Casimir bounds for Ni₁₁ as a sawtooth chain of 5 triangles

All 11 sites are Ni²⁺ (s = 1). H = Σ J Sᵢ·Sⱼ over 15 bonds (model values, cm⁻¹):
J = 12 on 1–2, 1–3, 2–3, 5–6, 5–7, 6–7, 9–10, 9–11, 10–11
J = 10 on 3–4, 4–5, 7–8, 8–9
J = −4 on 3–5, 7–9
Bound E₀, the lowest of its 177,147 energies, by splitting H into solvable pieces.

Bounds are rounded outwards (lower ones down, upper ones up). Gaps, the slack and its shares come from the printed numbers.

If H is a sum of pieces, E₀ is at least the sum of their lowest eigenvalues. S(A) sums the spins on the sites A, so S(A)² = Σ s(s+1) + 2Σ Sᵢ·Sⱼ. Two such spins of sizes a and b, coupled to c (written a ⊗ b → c), have S(A)·S(B) = [c(c+1) − a(a+1) − b(b+1)]/2. Images are under the 8 symmetries generated by (10 11), (1 2) and (1 10)(2 11)(3 9)(4 8)(5 7).

Minimizing each bond, E₀ ≥ −9×12×1×(1 + 1) − 4×10×1×(1 + 1) − 2×4×1×1 = −304. That would need S₃·S(1,2,4) = −3×2 = −6, below its minimum −4.

A star is a site with some of its neighbours. A linear program shares the couplings among stars:
  6 S₃·S(1,2,4) ≥ −6×1×(3 + 1) = −24; likewise S₉·S(8,10,11)
  6 S₅·S(4,6,7) ≥ −6×1×(3 + 1) = −24; likewise S₇·S(5,6,8)
  6 S₁·S(2,3) ≥ −6×1×(2 + 1) = −18; likewise S₂·S(1,3), S₁₀·S(9,11) and S₁₁·S(9,10)
  4 S₄·S(3,5) ≥ −4×1×(2 + 1) = −12; likewise S₈·S(7,9)
  6 S₆·S(5,7) ≥ −6×1×(2 + 1) = −18
  −4 S₃·S₅ ≥ −4×1×1 = −4; likewise S₇·S₉
Pairs in several pieces get their full J: 2×6 = 12 on 1–2, 1–3, 5–6, 5–7; 6 + 4 = 10 on 3–4, 4–5 (and pairs equivalent by symmetry). So E₀ ≥ −2×24 − 2×24 − 4×18 − 2×12 − 18 − 2×4 = −218. No weights do better: ⟨Sᵢ·Sⱼ⟩ = −2 on 1–2, 3–4, 8–9, 10–11; −1 on 1–3, 2–3, 4–5, 7–8, 9–10, 9–11; 1 on 3–5, 7–9; −1.5 on 5–6, 5–7, 6–7 obeys all such inequalities at this energy. But it makes S(5,6,7)² = 6 + 2×(−3×1.5) = −3, below its minimum 0.

Adding triangles:
  6 S(1,2,3)² ≥ 0; likewise S(9,10,11)²
  10 S₄·S(3,5) ≥ −10×1×(2 + 1) = −30; likewise S₈·S(7,9)
  6 S(5,6,7)² ≥ 0
  −4 S₃·S₅ ≥ −4×1×1 = −4; likewise S₇·S₉
Subtract the squares' s(s+1) terms, 54×2 = 108. So E₀ ≥ −2×30 − 2×4 − 108 = −176.

S(A)², S(B)² and S(A)·S(B) commute, so mixed pieces are solvable too, bonded or not:
  6 S₃·S(1,2,4) + S(1,2,4)² is least at 1 ⊗ 3 → 2: 6×(−4) + 12 = −12 [2 images]
  −2 S₄·S(1,2,3) + S(1,2,3)² is least at 1 ⊗ 1 → 2: −2×1 + 2 = 0 [2 images]
  4 S₅·S(4,6,7) + (2/3) S(4,6,7)² is least at 1 ⊗ 3 → 2: 4×(−4) + (2/3)×12 = −8 [2 images]
  4 S₃·S(1,2) + 4 S(1,2)² is least at 1 ⊗ 1 → 0: 4×(−2) + 4×2 = 0 [2 images]
  6 S₄·S(3,5) − 2 S(3,5)² is least at 1 ⊗ 2 → 1: 6×(−3) − 2×6 = −30 [2 images]
  (20/3) S₆·S(5,7) + 2 S(5,7)² is least at 1 ⊗ 1 → 0: (20/3)×(−2) + 2×2 = −28/3
  −(4/3) S₄·S₆ ≥ −(4/3)×1×1 = −4/3; likewise S₆·S₈
  −(4/3) S₄·S₇ ≥ −(4/3)×1×1 = −4/3; likewise S₅·S₈
Pairs in several pieces get their full J: 8 + 2×2 = 12 on 1–2; 6 + 4 + 2 = 12 on 1–3; 2 − 2 = 0 on 1–4; 2×6 − 2 = 10 on 3–4; 6 + 4 = 10 on 4–5; 4/3 − 4/3 = 0 on 4–6, 4–7; 20/3 + 4 + 4/3 = 12 on 5–6; 3×4 = 12 on 5–7 (and pairs equivalent by symmetry). Subtract the squares' s(s+1) terms, 28×2 = 56. So E₀ ≥ −2×12 − 2×8 − 2×30 − 28/3 − 2×4/3 − 2×4/3 − 56 = −512/3.

Any state's mean energy bounds E₀ from above. A collinear state with 2, 4, 7, 9 down frustrates 1–3, 5–6, 10–11 and gives −6×12 − 4×10 − 2×4 + 3×12 = −84. In a coupled state Sᵢ acts as gᵢS(A) (projection theorem), with g = 1 at first. Joining A to B adds the energy K times the product S(A)·S(B), where K = Σ J gᵢgⱼ over the bonds between them:
  Align S(7,9) to 2: g = 1/2, inner bonds −4×1 = −4.
  S(7,9) with S₈, 2 ⊗ 1 → 1: product (2 − 6 − 2)/2 = −3, K = 2×10×(1/2) = 10, energy −30; g scales by (6 − 3)/2 = 3/2 and −1/2.
  S₆ with S(7,8,9), 1 ⊗ 1 → 1: product (2 − 2 − 2)/2 = −1, K = 12×(3/4) = 9, energy −9; g scales by 1/2 and 1/2.
  S₄ with S(6,7,8,9), 1 ⊗ 1 → 2: product (6 − 2 − 2)/2 = 1, K = 0, energy 0; g scales by 1/2 and 1/2.
  S₁₀ with S₁₁, 1 ⊗ 1 → 0: product (0 − 2 − 2)/2 = −2, K = 12, energy −24.
  S₁ with S₂, 1 ⊗ 1 → 1: product (2 − 2 − 2)/2 = −1, K = 12, energy −12; g scales by 1/2 and 1/2.
  S(4,6,7,8,9) with S₅, 2 ⊗ 1 → 1: product (2 − 6 − 2)/2 = −3, K = 10×(1/2) + 12×(1/4) + 12×(3/16) = 10.25, energy −30.75; g scales by (6 − 3)/2 = 3/2 and −1/2.
  S(1,2) with S(4…9), 1 ⊗ 1 → 2: product (6 − 2 − 2)/2 = 1, K = 0, energy 0; g scales by 1/2 and 1/2.
  S(1,2,4…9) with S₃, 2 ⊗ 1 → 1: product (2 − 6 − 2)/2 = −3, K = 2×12×(1/4) + 10×(3/8) − 4×(−1/4) = 10.75, energy −32.25.
So E₀ ≤ −4 − 30 − 9 − 24 − 12 − 30.75 − 32.25 = −142, with S = 1 carried by S(1…9).

method | certified E₀ | relative gap to −151.11
15 bonds | ≥ −304.00 | 101%
+ 51 stars | ≥ −218.00 | 44%
+ 5 triangles | ≥ −176.00 | 16%
15 pieces as above | ≥ −170.67 | 13%
best mixed pieces found on pairs, ≤ 6 connected sites, stars or bicliques (<0.1 s) | ≥ −170.01 | 13%
SDP, ⟨O†O⟩ ≥ 0 for O linear in the spins (21 moments, <0.1 s) | ≥ −204.01 | 35%
SDP, O quadratic (442 moments, 0.2 s) | ≥ −155.37 | 2.8%
collinear | ≤ −84.00 | 44%
coupled | ≤ −142.00 | 6.0%
matrix-product state (48 multiplets kept, S = 1, 1 s) | ≤ −151.11 | 0

Uncertified ⟨Sᵢ·Sⱼ⟩, averaged over images, in the matrix-product state (coupled state in brackets): −1.000 (−1.500) on 1–2, −0.820 (−0.375) on 1–3, −1.274 (−1.313) on 3–4, 0.824 (0.875) on 3–5, −1.474 (−1.500) on 4–5, −1.013 (−0.750) on 5–6, −0.159 (−0.563) on 5–7. The last split's slack, −151.11 + 170.67 = 19.56, divides among its pieces by how far their means in that state (from unrounded correlations) exceed their minima:
piece | mean | minimum | share with images
6 S₄·S(3,5) − 2 S(3,5)² | −27.8 | −30 | 22%
(20/3) S₆·S(5,7) + 2 S(5,7)² | −6.14 | −28/3 | 16%
4 S₃·S(1,2) + 4 S(1,2)² | 1.44 | 0 | 15%
−2 S₄·S(1,2,3) + S(1,2,3)² | 1.43 | 0 | 15%
−(4/3) S₄·S₇ | −0.2 | −4/3 | 12%
4 S₅·S(4,6,7) + (2/3) S(4,6,7)² | −6.96 | −8 | 11%
−(4/3) S₄·S₆ | −0.76 | −4/3 | 6%
6 S₃·S(1,2,4) + S(1,2,4)² | −11.64 | −12 | 4%
Rounding makes the shares total 101%.